Quantum Max Cut on a graph with 7 vertices and 12 edges

On 7 qubits, hᵢⱼ = (1 − SWAPᵢⱼ)/2 projects on a singlet. Bound the top eigenvalue λ of Σ hᵢⱼ over the 12 edges 1–2, 1–5, 2–3, 2–7, 3–4, 3–5, 3–6, 4–5, 4–7, 5–6, 5–7, 6–7.

Bounds are rounded outwards (lower ones down, upper ones up). Percentages come from the printed bounds, and the share of λ that the matching achieves is rounded down.

Any state's score bounds λ from below. A maximum cut, {1,3,7} | {2,4,5,6}, misses 4–5, 5–6, and scores 10/2 as a product state. Singlets on the matching 2–7, 3–6, 4–5 leave 1/4 on the other edges, and score 3 + 9/4 = 5.25.

From above, a star of d edges has Σh ≤ (d+1)/2, so the positive parts of 2⟨h⟩ − 1 form a fractional matching. Its dual, yᵢ + yⱼ ≥ 1 with y = 1/2 on every vertex, gives λ ≤ (12 + 3.5)/2 = 7.75.

Squares of Hermitian operators are nonnegative, and expand by h² = h and {hᵢⱼ, hᵢₖ} = (hᵢⱼ + hᵢₖ − hⱼₖ)/2. Images are under the 4 symmetries generated by (4 6) and (3 7).
  (3 − 2(h₁₂ + h₁₅))² = 9 − 6(h₁₂ + h₁₅) − 2h₂₅, weight 15
  (2 − (h₁₂ + h₂₃ + h₂₇))² = 4 − 2(h₁₂ + h₂₃ + h₂₇) − 0.5(h₁₃ + h₁₇ + h₃₇), weight 36
  (8 − 3(h₂₃ + h₃₅) − 4(h₃₄ + h₃₆))² = 64 − 22.5(h₂₃ + h₃₅) − 28(h₃₄ + h₃₆) − 6(h₂₄ + h₂₆ + h₄₅ + h₅₆) − 4.5h₂₅ − 8h₄₆, weight 4, 2 images
  (2 − (h₃₄ + h₄₅ + h₄₇))² = 4 − 2(h₃₄ + h₄₅ + h₄₇) − 0.5(h₃₅ + h₃₇ + h₅₇), weight 19, 2 images
  (7 − 3(h₁₅ + h₄₅ + h₅₆) − 2(h₃₅ + h₅₇))² = 49 − 18(h₁₅ + h₄₅ + h₅₆) − 13(h₃₅ + h₅₇) − 3(h₁₃ + h₁₇ + h₃₄ + h₃₆ + h₄₇ + h₆₇) − 4.5(h₁₄ + h₁₆ + h₄₆) − 2h₃₇, weight 4
The weighted sum is ≥ 0, with constant 15×9 + 36×4 + 2×4×64 + 2×19×4 + 4×49 = 1139. Dropping non-edges, each coefficient of −h should reach 162:
  1–2: 15×6 + 36×2 = 162
  1–5: 15×6 + 4×18 = 162
  2–3, 2–7: 36×2 + 4×22.5 = 162
  3–4, 3–6, 4–7, 6–7: 4×28 + 19×2 + 4×3 = 162
  3–5, 5–7: 4×22.5 + 2×19×0.5 + 4×13 = 161, short by 1 each
  4–5, 5–6: 2×4×6 + 19×2 + 4×18 = 158, short by 4 each
Since h ≤ 1, λ ≤ (1139 + 10)/162 < 7.0926.

Diagonalization certifies 6.55954 ≤ λ ≤ 6.55955. Measured from the lower end, the stars are 18% off and these squares 8.1%. At level k of a hierarchy, a semidefinite program finds the best sum of squares of degree-k polynomials in Paulis or swaps:
  Pauli level 1 (12 moments): λ ≤ 9.1911, 40% off
  swap level 1 (53 moments): λ ≤ 6.6421, 1.3% off
  Pauli level 2 (53 moments): λ ≤ 6.5847, 0.38% off
  swap level 2 (89 moments, 0.4 s): λ ≤ 6.55955, <0.001% off

Uncertified ⟨h⟩ at swap level 1 (in brackets, the top eigenstate), for one edge of each symmetry class: 0.63 (0.58) on 1–2, 0.78 (0.83) on 1–5, 0.65 (0.66) on 2–3, 0.60 (0.60) on 3–4, 0.40 (0.47) on 3–5, 0.37 (0.26) on 4–5. The relaxation puts 7.644 on the 21 pairs within {1…7}, where a total spin ≥ 1/2 allows (7 − 1)(7 + 3)/8 = 7.5. That constraint alone gives 6.5956, closing 56% of the gap.

Total spin 7/2 scores 0. For each lower total spin S, the top eigenvalue, and its bound from swap level 1 with ⟨hS²⟩ = S(S+1)⟨h⟩ imposed:
  S = 5/2, irrep [6,1], dimension 7 − 1 = 6: x/2 ≈ 3.243, where x⁴ − 17x³ + 101x² − 243x + 196 = 0; bound 3.244
  S = 3/2, irrep [5,2], dimension 21 − 7 = 14: 5.430; bound 5.440
  S = 1/2, irrep [4,3], dimension 35 − 21 = 14: 6.560; bound 6.572
Only S = 1/2 has a bound reaching λ.

By the printed squares alone, the matching achieves 5.25/7.0926 ≥ 74.0% of λ.